Three Coulomb attractions of strengths 4, 1 and 3 between masses 1, 2 and 6

In the 3D continuum (ħ = 1), three particles with masses 1, 2 and 6 have
H = p₁²/2 + p₂²/4 + p₃²/12 − 4/r₁₂ − 1/r₁₃ − 3/r₂₃.
E is the bottom of the spectrum at zero total momentum.

Final and intermediate bounds are rounded outwards (lower ones down, upper ones up), with their coefficients rounded in the safe direction and the minima after the result to the nearest. Gaps come from the printed bounds.

1. Pairs. If the momentum k is conjugate to a separation r, then ak² − g/r is a hydrogen atom, so at least −g²/(4a). A sum of such terms is at least the sum of their minima. If each particle splits its kinetic energy equally among its pairs, they get a = 3/8, 7/24, 1/6, and E ≥ −(16/(3/8) + 1/(7/24) + 9/(1/6))/4 = −1051/42 ≥ −25.03.

2. Pairs at zero total momentum. Each of these momenta is conjugate to its pair's separation, and is squared using p₁ + p₂ + p₃ = 0:
k₁₂ = 0.78p₁ − 0.22p₂, k₁₂² = 0.78p₁² + 0.22p₂² − 0.1716p₃²
k₁₃ = 0.8p₁ − p₃/5, k₁₃² = 0.8p₁² − 0.16p₂² + p₃²/5
k₂₃ = p₂/2 − p₃/2, k₂₃² = −p₁²/4 + p₂²/2 + p₃²/2
The kinetic energy is at least 0.572k₁₂² + 0.159k₁₃² + 0.299k₂₃², term by term:
p₁²: 0.78·0.572 + 0.8·0.159 − (1/4)·0.299 ≤ 1/2
p₂²: 0.22·0.572 − 0.16·0.159 + (1/2)·0.299 ≤ 1/4
p₃²: −0.1716·0.572 + 0.2·0.159 + (1/2)·0.299 ≤ 1/12
So E ≥ −(16/0.572 + 1/0.159 + 9/0.299)/4 ≥ −16.10.

3. Local energy. The positive ψ = exp(−8r₁₂/3 − 6r₁₃/7 − 9r₂₃/2) cancels every 1/r, and by Barta's inequality E is at least the least value of
Hψ/ψ = −16/3 − 3/7 − 27/4 − (16/7)·cos θ₁ − 6·cos θ₂ − (9/14)·cos θ₃,
where θᵢ is the triangle's angle at i. With unit vectors eᵢ along the opposite sides, taken round the triangle, Σ wᵢ cos θᵢ = w₁w₂w₃(Σ 1/wᵢ² − |Σ eᵢ/wᵢ|²)/2. Here that vector's length is at least 14/9 − 1/6 − 7/16 ≥ 0, so the cosine terms are largest on a line with particle 3 in the middle, where they give 6 + 16/7 − 9/14 = 107/14. So E ≥ −20.16.

4. A trial state. Any state's mean energy bounds E from above. Put r₁₂ = x + y, r₁₃ = x + z, r₂₃ = y + z, with volume r₁₂r₁₃r₂₃ dx dy dz. For the weight exp(−αx − βy − γz), let Π = αβγ. In units of 1/Π³, the overlap (the integral of 1) is 2(α + β + γ)(αβ + αγ + βγ) − 4Π, and the integral of 1/r₁₂ is 2α²β² + (α + β + γ)Π. By parts, ψ = e^(−F) has ⟨p²⟩ = ⟨∇²F⟩/2. Take ψ = exp(−3r₁₂/2 − r₁₃ − 3r₂₃).
ψ² has (α, β, γ) = (5, 9, 8), Π = 360 and overlap 2·22·157 − 4·360 = 5468. 1/r₁₂ gives 2·45² + 7920 = 11970, 1/r₁₃ gives 2·40² + 7920 = 11120 and 1/r₂₃ gives 2·72² + 7920 = 18288.
Then p₁² gives (3/2)·11970 + 11120 = 29075, p₂² gives (3/2)·11970 + 3·18288 = 72819 and p₃² gives 11120 + 3·18288 = 65984. The kinetic energy is (1/2)·29075 + (1/4)·72819 + (1/12)·65984 = 458891/12 and the net attraction is 4·11970 + 11120 + 3·18288 = 113864.
Multiplying the exponents by λ gives ⟨H⟩ ≤ 6.9936λ² − 20.823λ. At λ ≈ 1.489, E ≤ −20.823²/(4·6.9936) ≤ −15.49.

Result: −16.10 ≤ E ≤ −15.49. Relative to the trial state's total binding, 15.49, the gaps are 61.6% (equal shares), 3.9% (tuned shares) and 30.1% (local energy). A large basis gives −15.59 (uncertified), 0.51 above the lower bound and 0.1 below the upper.

In the trial state at λ = 1.489, ⟨p₁²⟩ ≈ 11.789, ⟨p₂²⟩ ≈ 29.526 and ⟨p₃²⟩ ≈ 26.755. The pair terms of step 2 then average:
12: 0.572·11.100 − 4·3.2596 ≈ −6.69, against the minimum −6.99
13: 0.159·10.058 − 3.0281 ≈ −1.43, against the minimum −1.57
23: 0.299·25.193 − 3·4.9800 ≈ −7.41, against the minimum −7.53

Second case. Three particles with masses 1, 2 and 6 have
H = p₁²/2 + p₂²/4 + p₃²/12 − 4/r₁₂ − 1/r₁₃ − 6/r₂₃.

1. Pairs. If each particle splits its kinetic energy equally among its pairs, they get a = 3/8, 7/24, 1/6, and E ≥ −(16/(3/8) + 1/(7/24) + 36/(1/6))/4 = −1376/21 ≥ −65.53.

2. Pairs at zero total momentum.
k₁₂ = 0.9p₁ − p₂/10, k₁₂² = 0.9p₁² + p₂²/10 − 0.09p₃²
k₁₃ = 0.9p₁ − p₃/10, k₁₃² = 0.9p₁² − 0.09p₂² + p₃²/10
k₂₃ = 0.64p₂ − 0.36p₃, k₂₃² = −0.2304p₁² + 0.64p₂² + 0.36p₃²
The kinetic energy is at least 0.516k₁₂² + 0.123k₁₃² + 0.326k₂₃², term by term:
p₁²: 0.9·0.516 + 0.9·0.123 − 0.2304·0.326 ≤ 1/2
p₂²: 0.1·0.516 − 0.09·0.123 + 0.64·0.326 ≤ 1/4
p₃²: −0.09·0.516 + 0.1·0.123 + 0.36·0.326 ≤ 1/12
So E ≥ −(16/0.516 + 1/0.123 + 36/0.326)/4 ≥ −37.40.

3. Local energy. The positive ψ = exp(−8r₁₂/3 − 6r₁₃/7 − 9r₂₃) cancels every 1/r, and by Barta's inequality E is at least the least value of
Hψ/ψ = −16/3 − 3/7 − 27 − (16/7)·cos θ₁ − 12·cos θ₂ − (9/7)·cos θ₃,
where θᵢ is the triangle's angle at i. With unit vectors eᵢ along the opposite sides, taken round the triangle, Σ wᵢ cos θᵢ = w₁w₂w₃(Σ 1/wᵢ² − |Σ eᵢ/wᵢ|²)/2. Here that vector's length is at least 7/9 − 1/12 − 7/16 ≥ 0, so the cosine terms are largest on a line with particle 3 in the middle, where they give 12 + 16/7 − 9/7 = 13. So E ≥ −45.77.

4. A trial state. Take ψ = exp(−r₁₂ − r₁₃ − 9r₂₃/2).
ψ² has (α, β, γ) = (4, 11, 11), Π = 484 and overlap 2·26·209 − 4·484 = 8932. 1/r₁₂ gives 2·44² + 12584 = 16456, 1/r₁₃ gives 2·44² + 12584 = 16456 and 1/r₂₃ gives 2·121² + 12584 = 41866.
Then p₁² gives 16456 + 16456 = 32912, p₂² gives 16456 + (9/2)·41866 = 204853 and p₃² gives 16456 + (9/2)·41866 = 204853. The kinetic energy is (1/2)·32912 + (1/4)·204853 + (1/12)·204853 = 254221/3 and the net attraction is 4·16456 + 16456 + 6·41866 = 333476.
Multiplying the exponents by λ gives ⟨H⟩ ≤ 9.4873λ² − 37.334λ. At λ ≈ 1.968, E ≤ −37.334²/(4·9.4873) ≤ −36.72.

Result: −37.40 ≤ E ≤ −36.72. Relative to the trial state's total binding, 36.72, the gaps are 78.5% (equal shares), 1.9% (tuned shares) and 24.6% (local energy). A large basis gives −36.85 (uncertified).

In the trial state at λ = 1.968, ⟨p₁²⟩ ≈ 14.271, ⟨p₂²⟩ ≈ 88.827 and ⟨p₃²⟩ ≈ 88.827. The pair terms of step 2 then average:
12: 0.516·13.732 − 4·3.6258 ≈ −7.42, against the minimum −7.75
13: 0.123·13.732 − 3.6258 ≈ −1.94, against the minimum −2.03
23: 0.326·85.539 − 6·9.2244 ≈ −27.46, against the minimum −27.61

Third case. Three particles with masses 1, 2 and 6 have
H = p₁²/2 + p₂²/4 + p₃²/12 − 4/r₁₂ − 6/r₁₃ − 3/r₂₃.

1. Pairs. If each particle splits its kinetic energy equally among its pairs, they get a = 3/8, 7/24, 1/6, and E ≥ −(16/(3/8) + 36/(7/24) + 9/(1/6))/4 = −2311/42 ≥ −55.03.

2. Pairs at zero total momentum.
k₁₂ = 0.53p₁ − 0.47p₂, k₁₂² = 0.53p₁² + 0.47p₂² − 0.2491p₃²
k₁₃ = 3p₁/4 − p₃/4, k₁₃² = 3p₁²/4 − 3p₂²/16 + p₃²/4
k₂₃ = 3p₂/4 − p₃/4, k₂₃² = −3p₁²/16 + 3p₂²/4 + p₃²/4
The kinetic energy is at least 0.36k₁₂² + 0.468k₁₃² + 0.224k₂₃², term by term:
p₁²: 0.53·0.36 + (3/4)·0.468 − (3/16)·0.224 ≤ 1/2
p₂²: 0.47·0.36 − (3/16)·0.468 + (3/4)·0.224 ≤ 1/4
p₃²: −0.2491·0.36 + (1/4)·0.468 + (1/4)·0.224 ≤ 1/12
So E ≥ −(16/0.36 + 36/0.468 + 9/0.224)/4 ≥ −40.39.

3. Local energy. The positive ψ = exp(−8r₁₂/3 − 36r₁₃/7 − 9r₂₃/2) cancels every 1/r, and by Barta's inequality E is at least the least value of
Hψ/ψ = −16/3 − 108/7 − 27/4 − (96/7)·cos θ₁ − 6·cos θ₂ − (27/7)·cos θ₃,
where θᵢ is the triangle's angle at i. With unit vectors eᵢ along the opposite sides, taken round the triangle, Σ wᵢ cos θᵢ = w₁w₂w₃(Σ 1/wᵢ² − |Σ eᵢ/wᵢ|²)/2. Here that vector's length is at least 7/27 − 7/96 − 1/6 ≥ 0, so the cosine terms are largest on a line with particle 3 in the middle, where they give 96/7 + 6 − 27/7 = 111/7. So E ≥ −43.37.

4. A trial state. Take ψ = exp(−r₁₂ − 5r₁₃/2 − 5r₂₃/2).
ψ² has (α, β, γ) = (7, 7, 10), Π = 490 and overlap 2·24·189 − 4·490 = 7112. 1/r₁₂ gives 2·49² + 11760 = 16562, 1/r₁₃ gives 2·70² + 11760 = 21560 and 1/r₂₃ gives 2·70² + 11760 = 21560.
Then p₁² gives 16562 + (5/2)·21560 = 70462, p₂² gives 16562 + (5/2)·21560 = 70462 and p₃² gives (5/2)·21560 + (5/2)·21560 = 107800. The kinetic energy is (1/2)·70462 + (1/4)·70462 + (1/12)·107800 = 370979/6 and the net attraction is 4·16562 + 6·21560 + 3·21560 = 260288.
Multiplying the exponents by λ gives ⟨H⟩ ≤ 8.6938λ² − 36.598λ. At λ ≈ 2.105, E ≤ −36.598²/(4·8.6938) ≤ −38.51.

Result: −40.39 ≤ E ≤ −38.51. Relative to the trial state's total binding, 38.51, the gaps are 42.9% (equal shares), 4.9% (tuned shares) and 12.6% (local energy). A large basis gives −38.63 (uncertified).

Since ⟨k²⟩ ≥ ⟨1/r⟩², step 2 also shows that the true ground state has Σ a(⟨1/r⟩ − g/(2a))² ≤ 40.39 − 38.51 = 1.88. Hence
⟨1/r₁₂⟩ lies within √(1.88/0.36) of 4/(2·0.36), so between 3.27 and 7.85; the trial state has 4.90.
⟨1/r₁₃⟩ lies within √(1.88/0.468) of 6/(2·0.468), so between 4.40 and 8.42; the trial state has 6.38.
⟨1/r₂₃⟩ lies within √(1.88/0.224) of 3/(2·0.224), so between 3.79 and 9.60; the trial state has 6.38.